Temple's inequality for a cosh-type well in four-dimensional hyperbolic space

(a) A particle in four-dimensional hyperbolic space of curvature −1 has H = −∇² + V with V = (1/4) cosh²r − 12 sech⁴r (ħ²/2m = 1), where r is the distance from a fixed point. E₀ is its lowest energy. Enclose E₀ from the mean and variance of H in simple states, with a proved bound on the next level.
(b) As in (a), with V = (1/4) cosh²r − 20 sech⁴r.
(c) As in (a), with V = (1/4) cosh²r − 36 sech⁴r.

Bounds are rounded outwards (lower ones down, upper ones up), and energy variances are rounded up. Gaps and percentages come from the rounded numbers as printed.

(a) The ground state has no node, so work among radial states. Here ∇²ψ = ψ″ + 3ψ′ coth r, with weight sinh³r. Put y = sech²r ∈ (0, 1], so that y′ = −2y tanh r, tanh²r = 1 − y and V = 1/(4y) − 12y².

Let E₁ be the next level in this sector. The Pöschl–Teller potential V₀ = −20y has levels eₙ = 9/4 − (5/2 − 2n)² for n < 5/4, and a continuum from 9/4. Since
  y(V − V₀ − 67/16) = 1/4 − 67y/16 + 20y² − 12y³ = (y − 1/8)²(16 − 12y) + y² ≥ 0
min–max gives E₁ ≥ 2 + 67/16 = 99/16.

If E₁ ≥ ρ, then (H − E₀)(H − ρ) ≥ 0, so a state of mean energy η < ρ and variance σ² gives Temple's bounds η − σ²/(ρ − η) ≤ E₀ ≤ η. Take ρ = 99/16.

For ψ = φ = sech⁴r, (H + 4)ψ = (1/(4y) + 20y − 12y²)φ. Averaging over the normalized φ², ⟨yⁿ⁺¹⟩/⟨yⁿ⟩ = (2n + 5)/(2n + 9), so ⟨1/y²⟩ = 35/3, ⟨1/y⟩ = 7/3, ⟨y⟩ = 5/9, ⟨y²⟩ = 35/99, ⟨y³⟩ = 35/143 and ⟨y⁴⟩ = 7/39. Then
  (ψ, (H + 4)ψ) = ⟨1/(4y) + 20y − 12y²⟩ = 7/12 + 100/9 − 140/33 = 2951/396
  ‖(H + 4)ψ‖² = ⟨1/(16y²) + 10 − 6y + 400y² − 480y³ + 144y⁴⟩ = 35/48 + 10 − 10/3 + 14000/99 − 16800/143 + 336/13 = 8233/144
so η = −4 + 2951/396 = 1367/396 and σ² = 8233/144 − (2951/396)² < 1.65. Thus E₀ ≥ 1367/396 − 1.65/(99/16 − 1367/396) > 2.84.

So 2.84 ≤ E₀ ≤ 3.46, a gap of 4.1% of the zero-point energy (15.0). Numerically (uncertified) E₀ ≈ 3.220. On the same scale the lower bound misses it by 2.5%, and the upper by 1.6%. By Eckart's inequality this state has a squared overlap of at least (ρ − η)/(ρ − E₀) ≥ (4333/1584)/(99/16 − 2.84) ≥ 0.81 with the true one.

(b) Put y = sech²r ∈ (0, 1], so that y′ = −2y tanh r, tanh²r = 1 − y and V = 1/(4y) − 20y².

The Pöschl–Teller potential V₀ = −99y/4 has levels eₙ = 9/4 − (3 − 2n)² for n < 3/2, and a continuum from 9/4. Since
  y(V − V₀ − 9/2) = 1/4 − 9y/2 + 99y²/4 − 20y³ = (y − 1/10)²(226/11 − 20y) + (9/44)(y − 7/15)² ≥ 0
min–max gives E₁ ≥ 5/4 + 9/2 = 23/4.

Take ρ = 23/4.

For ψ = φ = (sech r)^(9/2), (H + 27/4)ψ = (1/(4y) + 99y/4 − 20y²)φ. Averaging over the normalized φ², ⟨yⁿ⁺¹⟩/⟨yⁿ⟩ = (n + 3)/(n + 5), so ⟨1/y²⟩ = 6, ⟨1/y⟩ = 2, ⟨y⟩ = 3/5, ⟨y²⟩ = 2/5, ⟨y³⟩ = 2/7 and ⟨y⁴⟩ = 3/14. Then
  (ψ, (H + 27/4)ψ) = ⟨1/(4y) + 99y/4 − 20y²⟩ = 1/2 + 297/20 − 8 = 147/20
  ‖(H + 27/4)ψ‖² = ⟨1/(16y²) + 99/8 − 10y + 9801y²/16 − 990y³ + 400y⁴⟩ = 3/8 + 99/8 − 6 + 9801/40 − 1980/7 + 600/7 = 15297/280
so η = −27/4 + 147/20 = 3/5 and σ² = 15297/280 − (147/20)² = 1707/2800. Thus E₀ ≥ 3/5 − (1707/2800)/(23/4 − 3/5) = 1389/2884 > 0.481.

So 0.481 ≤ E₀ ≤ 0.600, a gap of 0.59% of the zero-point energy (20.3). Numerically (uncertified) E₀ ≈ 0.5612. On the same scale the lower bound misses it by 0.40%, and the upper by 0.19%. By Eckart's inequality this state has a squared overlap of at least (ρ − η)/(ρ − E₀) ≥ (103/20)/(23/4 − 0.481) ≥ 0.977 with the true one.

(c) Put y = sech²r ∈ (0, 1], so that y′ = −2y tanh r, tanh²r = 1 − y and V = 1/(4y) − 36y².

The Pöschl–Teller potential V₀ = −42y has levels eₙ = 9/4 − (9/2 − 2n)² for n < 9/4, and a continuum from 9/4. Since
  y(V − V₀ − 25/4) = 1/4 − 25y/4 + 42y² − 36y³ = 36(1 − y)(y − 1/12)² ≥ 0
min–max gives E₁ ≥ −4 + 25/4 = 9/4.

Take ρ = 9/4.

For ψ = φ = (sech r)^(13/2), (H + 91/4)ψ = (1/(4y) + 195y/4 − 36y²)φ. Averaging over the normalized φ², ⟨yⁿ⁺¹⟩/⟨yⁿ⟩ = (n + 5)/(n + 7), so ⟨1/y²⟩ = 5/2, ⟨1/y⟩ = 3/2, ⟨y⟩ = 5/7, ⟨y²⟩ = 15/28, ⟨y³⟩ = 5/12 and ⟨y⁴⟩ = 1/3. Then
  (ψ, (H + 91/4)ψ) = ⟨1/(4y) + 195y/4 − 36y²⟩ = 3/8 + 975/28 − 135/7 = 891/56
  ‖(H + 91/4)ψ‖² = ⟨1/(16y²) + 195/8 − 18y + 38025y²/16 − 3510y³ + 1296y⁴⟩ = 5/32 + 195/8 − 90/7 + 570375/448 − 2925/2 + 432 = 113941/448
so η = −91/4 + 891/56 = −383/56 and σ² = 113941/448 − (891/56)² = 1853/1568. Thus E₀ ≥ −383/56 − (1853/1568)/(9/4 + 383/56) = −28379/4072 > −6.970.

For ψ = (1 + y)φ with φ = (sech r)^(11/2), (H + 7)ψ = (1/(4y) − 13/2 + 9y + 111y²/4 − 36y³)φ. Averaging over the normalized φ², ⟨yⁿ⁺¹⟩/⟨yⁿ⟩ = (n + 4)/(n + 6), so ⟨1/y²⟩ = 10/3, ⟨1/y⟩ = 5/3, ⟨y⟩ = 2/3, ⟨y²⟩ = 10/21, ⟨y³⟩ = 5/14, ⟨y⁴⟩ = 5/18, ⟨y⁵⟩ = 2/9 and ⟨y⁶⟩ = 2/11. Then
  ‖ψ‖² = ⟨1 + 2y + y²⟩ = 1 + 4/3 + 10/21 = 59/21
  (ψ, (H + 7)ψ) = ⟨1/(4y) − 25/4 + 5y/2 + 147y²/4 − 33y³/4 − 36y⁴⟩ = 5/12 − 25/4 + 5/3 + 35/2 − 165/56 − 10 = 65/168
  ‖(H + 7)ψ‖² = ⟨1/(16y²) − 13/(4y) + 187/4 − 825y/8 − 1191y²/4 + 1935y³/2 + 1953y⁴/16 − 1998y⁵ + 1296y⁶⟩ = 5/24 − 65/12 + 187/4 − 275/4 − 1985/14 + 9675/28 + 1085/32 − 444 + 2592/11 = 2201/1056
so η = −7 + (65/168)/(59/21) = −3239/472 and σ² = (2201/1056)/(59/21) − (65/472)² < 0.723. Thus E₀ ≥ −3239/472 − 0.723/(9/4 + 3239/472) > −6.942.

So −6.942 ≤ E₀ ≤ −6.862, a gap of 0.28% of the zero-point energy (28.9). Numerically (uncertified) E₀ ≈ −6.8834. On the same scale the lower bounds −6.970 and −6.942 miss it by 0.30% and 0.20%, and the upper bounds −6.839 and −6.862 by 0.15% and 0.074%. By Eckart's inequality the last state has a squared overlap of at least (ρ − η)/(ρ − E₀) ≥ (4301/472)/(9/4 + 6.942) ≥ 0.9913 with the true one.